Charge transfer with four strictly correlated electrons on 8 sites of a face-centred cubic lattice

A finite lattice model has four electrons, at most one per site. With coordinates in units of 1/√2, the sites are A (1,3,0), B (1,2,1), C (2,0,2), D (1,1,2), E (0,2,2), F (2,2,2), G (1,3,2), H (1,0,3). The softened Coulomb pair energy 300/√(r² + 4) is rounded to w = 134, 122, 113, 106, 100, 90, 83 at squared distances r² = 1, 2, 3, 4, 5, 7, 9. For 0 ≤ x ≤ 0.9 the mean occupations are ρ = A 0.6, B 0.5, C 0.1 + x, D 0.1 + x, E 0.4, F 1 − x, G 0.9 − x, H 0.4. A plan is a mixture of configurations (lists of occupied sites) with these means, and V(x) is the least mean repulsion of any plan.

The pair energies are
    B   C   D   E   F   G   H
A 134  90 106 113 113 122  83
B     113 134 134 134 134 106
C         134 106 122 100 134
D             134 134 122 134
E                 122 134 113
F                     134 113
G                         100

Lower bounds. For a potential u on the sites, let c be the least of repulsion minus summed u over the 70 configurations. Averaging over a plan gives V(x) ≥ c + Σ u_i ρ_i(x), a line of slope u_C + u_D − u_F − u_G. Each u below is optimal at the stated x, and a configuration that attains c is in brackets.
1. At x = 0, u = (44, 100, 16, 66, 71, 88, 86, 0) has c = 693 − 246 = 447 (ABCG) and Σuρ = 278.4 − 92x, so V ≥ 725.4 − 92x.
2. At x = 0.9, u = (0, 72, 58, 93, 44, 60, 26, 42) has c = 711 − 223 = 488 (ABCD) and Σuρ = 168.9 + 65x, so V ≥ 656.9 + 65x.
3. Lines 1 and 2 cross at x ≈ 0.44, where u = (2, 65, 9, 65, 39, 58, 40, 0) has c = 683 − 125 = 558 (ABFH) and Σuρ = 150.7 − 24x, so V ≥ 708.7 − 24x.
4. Lines 1 and 3 cross at x ≈ 0.25, where u = (28, 87, 13, 69, 57, 70, 66, 0) has c = 683 − 185 = 498 (ABFH) and Σuρ = 220.7 − 54x, so V ≥ 718.7 − 54x.
5. Lines 2 and 3 cross at x ≈ 0.58, where u = (0, 65, 27, 68, 42, 51, 31, 18) has c = 697 − 151 = 546 (ABDH) and Σuρ = 144.9 + 13x, so V ≥ 690.9 + 13x.
6. Lines 1 and 4 cross at x ≈ 0.18, where u = (38, 94, 10, 66, 70, 80, 79, 0) has c = 750 − 282 = 468 (ABEF) and Σuρ = 256.5 − 83x, so V ≥ 724.5 − 83x.
7. Lines 3 and 4 cross at x ≈ 0.33, where u = (12, 75, 9, 65, 49, 58, 50, 0) has c = 683 − 145 = 538 (ABFH) and Σuρ = 174.7 − 34x, so V ≥ 712.7 − 34x.
8. Lines 3 and 5 cross at x ≈ 0.48, where u = (2, 65, 9, 65, 39, 51, 33, 0) has c = 697 − 132 = 565 (ABDH) and Σuρ = 137.4 − 10x, so V ≥ 702.4 − 10x.
9. Lines 2 and 5 cross at x ≈ 0.65, where u = (0, 72, 51, 85, 45, 61, 27, 35) has c = 660 − 158 = 502 (ABCH) and Σuρ = 166.9 + 48x, so V ≥ 668.9 + 48x.
10. Lines 1 and 6 cross at x = 0.1, where u = (38, 94, 10, 66, 71, 81, 80, 0) has c = 750 − 284 = 466 (ABEF) and Σuρ = 258.8 − 85x, so V ≥ 724.8 − 85x.
11. Lines 5 and 9 cross at x ≈ 0.63, where u = (0, 65, 31, 68, 38, 51, 27, 18) has c = 660 − 114 = 546 (ABCH) and Σuρ = 140.1 + 21x, so V ≥ 686.1 + 21x.
12. Lines 2 and 9 cross at x ≈ 0.71, where u = (0, 72, 59, 93, 45, 61, 27, 43) has c = 660 − 174 = 486 (ABCH) and Σuρ = 171.7 + 64x, so V ≥ 657.7 + 64x.
13. Lines 1 and 10 cross at x ≈ 0.09, where u = (43, 99, 15, 66, 71, 86, 85, 0) has c = 693 − 242 = 451 (ABCG) and Σuρ = 274.3 − 90x, so V ≥ 725.3 − 90x.
14. Lines 9 and 11 cross at x ≈ 0.64, where u = (0, 72, 45, 82, 45, 58, 27, 32) has c = 660 − 149 = 511 (ABCH) and Σuρ = 161.8 + 42x, so V ≥ 672.8 + 42x.

Upper bounds. At both ends, and wherever the highest line changes, a plan attains it:
x = 0: 0.3 AFGH + 0.3 BEFG + 0.1 ABEF + 0.1 ACFG + 0.1 ADFG + 0.1 BFGH costs 0.3·665 + 0.3·792 + 0.1·750 + 0.1·681 + 0.1·731 + 0.1·721 = 725.4.
Lines 1 and 13, x = 0.1/2 = 0.05: 0.25 AFGH + 0.25 BEFG + 0.15 ADFG + 0.15 BFGH + 0.1 ACEF + 0.05 ABCG + 0.05 ABEF costs 0.25·665 + 0.25·792 + 0.15·731 + 0.15·721 + 0.1·666 + 0.05·693 + 0.05·750 = 720.8.
Lines 13 and 10, x = 0.5/5 = 0.1: 0.3 BFGH + 0.2 ADFG + 0.1 ABEF + 0.1 ACEF + 0.1 ACEG + 0.1 AFGH + 0.1 BEFG costs 0.3·721 + 0.2·731 + 0.1·750 + 0.1·666 + 0.1·665 + 0.1·665 + 0.1·792 = 716.3.
Lines 10 and 6, x = 0.3/2 = 0.15: 0.4 BFGH + 0.2 ADFG + 0.15 ACEG + 0.1 ABEF + 0.1 ACEF + 0.05 ADEF costs 0.4·721 + 0.2·731 + 0.15·665 + 0.1·750 + 0.1·666 + 0.05·722 = 712.05.
Lines 6 and 4, x = 5.8/29 = 0.2: 0.3 BFGH + 0.2 ACEF + 0.2 ADFG + 0.1 ABGH + 0.1 ADEF + 0.1 BCEG costs 0.3·721 + 0.2·666 + 0.2·731 + 0.1·679 + 0.1·722 + 0.1·721 = 707.9.
Lines 4 and 7, x = 6/20 = 0.3: 0.3 BFGH + 0.2 ACDG + 0.2 ADEF + 0.1 ABFH + 0.1 ACEF + 0.1 BCEG costs 0.3·721 + 0.2·674 + 0.2·722 + 0.1·683 + 0.1·666 + 0.1·721 = 702.5.
Lines 7 and 3, x = 4/10 = 0.4: 0.3 BCDG + 0.2 AEFH + 0.1 ABFH + 0.1 ACDG + 0.1 ACEF + 0.1 ADEF + 0.1 BFGH costs 0.3·737 + 0.2·657 + 0.1·683 + 0.1·674 + 0.1·666 + 0.1·722 + 0.1·721 = 699.1.
Lines 3 and 8, x = 6.3/14 = 0.45: 0.4 BCDG + 0.25 AEFH + 0.1 ABFH + 0.1 ACEF + 0.05 ACDG + 0.05 ADEF + 0.05 ADFH costs 0.4·737 + 0.25·657 + 0.1·683 + 0.1·666 + 0.05·674 + 0.05·722 + 0.05·683 = 697.9.
Lines 8 and 5, x = 11.5/23 = 0.5: 0.4 BCDG + 0.2 ACEF + 0.2 AEFH + 0.1 ABDH + 0.1 ADFH costs 0.4·737 + 0.2·666 + 0.2·657 + 0.1·697 + 0.1·683 = 697.4.
Lines 5 and 11, x = 4.8/8 = 0.6: 0.2 ACDE + 0.2 ADFH + 0.2 BCDG + 0.1 ABDH + 0.1 ACEF + 0.1 BCEF + 0.1 BCGH costs 0.2·683 + 0.2·683 + 0.2·737 + 0.1·697 + 0.1·666 + 0.1·731 + 0.1·687 = 698.7.
Lines 11 and 14, x = 13.3/21 = 19/30: 4/15 ACDE + 7/30 ADFH + 0.2 BCDG + 2/15 BCEF + 1/15 ABCH + 1/15 BCGH + 1/30 ABDH costs (4/15)·683 + (7/30)·683 + 0.2·737 + (2/15)·731 + (1/15)·660 + (1/15)·687 + (1/30)·697 = 699.4.
Lines 14 and 9, x = 3.9/6 = 0.65: 0.25 ACDE + 0.25 ADFH + 0.2 BCDG + 0.1 ABCH + 0.1 BCEF + 0.05 BCDE + 0.05 BCGH costs 0.25·683 + 0.25·683 + 0.2·737 + 0.1·660 + 0.1·731 + 0.05·755 + 0.05·687 = 700.1.
Lines 9 and 12, x = 11.2/16 = 0.7: 0.2 ACDE + 0.2 ADFH + 0.2 BCDE + 0.1 ABCH + 0.1 ACDF + 0.1 BCDG + 0.1 BCGH costs 0.2·683 + 0.2·683 + 0.2·755 + 0.1·660 + 0.1·699 + 0.1·737 + 0.1·687 = 702.5.
Lines 12 and 2, x = 0.8: 0.3 BCDE + 0.2 ACDH + 0.1 ABCH + 0.1 ACDE + 0.1 ACDF + 0.1 ADFH + 0.1 BCDG costs 0.3·755 + 0.2·681 + 0.1·660 + 0.1·683 + 0.1·699 + 0.1·683 + 0.1·737 = 708.9.
x = 0.9: 0.4 ACDH + 0.4 BCDE + 0.1 ABCD + 0.1 ACDF costs 0.4·681 + 0.4·755 + 0.1·711 + 0.1·699 = 715.4.
Mixing neighbouring plans attains it in between, so V is exact throughout. Its greatest sag below its end-to-end chord is 22.5, and relative to that the largest gap was 58% with 2 lines, 17% with 3 or 4, 3.9% with 5 to 8, 1.0% with 9 or 10, 0.42% with 11 and 0.35% with 12 or 13.

At a kink two potentials are optimal, so their difference stops a combination of counts n from fluctuating:
x | slope | in every optimal plan
0.05 | −92 → −90 | n(DEH) − n(F) = 0
0.1 | −90 → −85 | n(DEH) = 1
0.15 | −85 → −83 | n(EFG) = 2
0.2 | −83 → −54 | 16n(CD) + 13n(H) + 6n(B) + 3n(AF) = 22, and also n(CDH) = 1
0.3 | −54 → −34 | 4n(H) + 3n(CD) + 2n(E) + n(BF) = 6, and also n(AEGH) = 2
0.4 | −34 → −24 | n(CDFH) = 2
0.45 | −24 → −10 | n(FG) = 1
0.5 | −10 → 13 | 20n(CH) + 5n(DE) + 2n(BF) = 27, and also n(AG) = 1
0.6 | 13 → 21 | n(C) − n(EG) = 0
19/30 | 21 → 42 | n(CDH) − n(AG) = 1
0.65 | 42 → 48 | 2n(C) + n(DFH) = 3
0.7 | 48 → 64 | n(CDH) = 2
0.8 | 64 → 65 | n(ABD) = 2
For any bias b between −83 and −54, V(x) − bx is least at x = 0.2.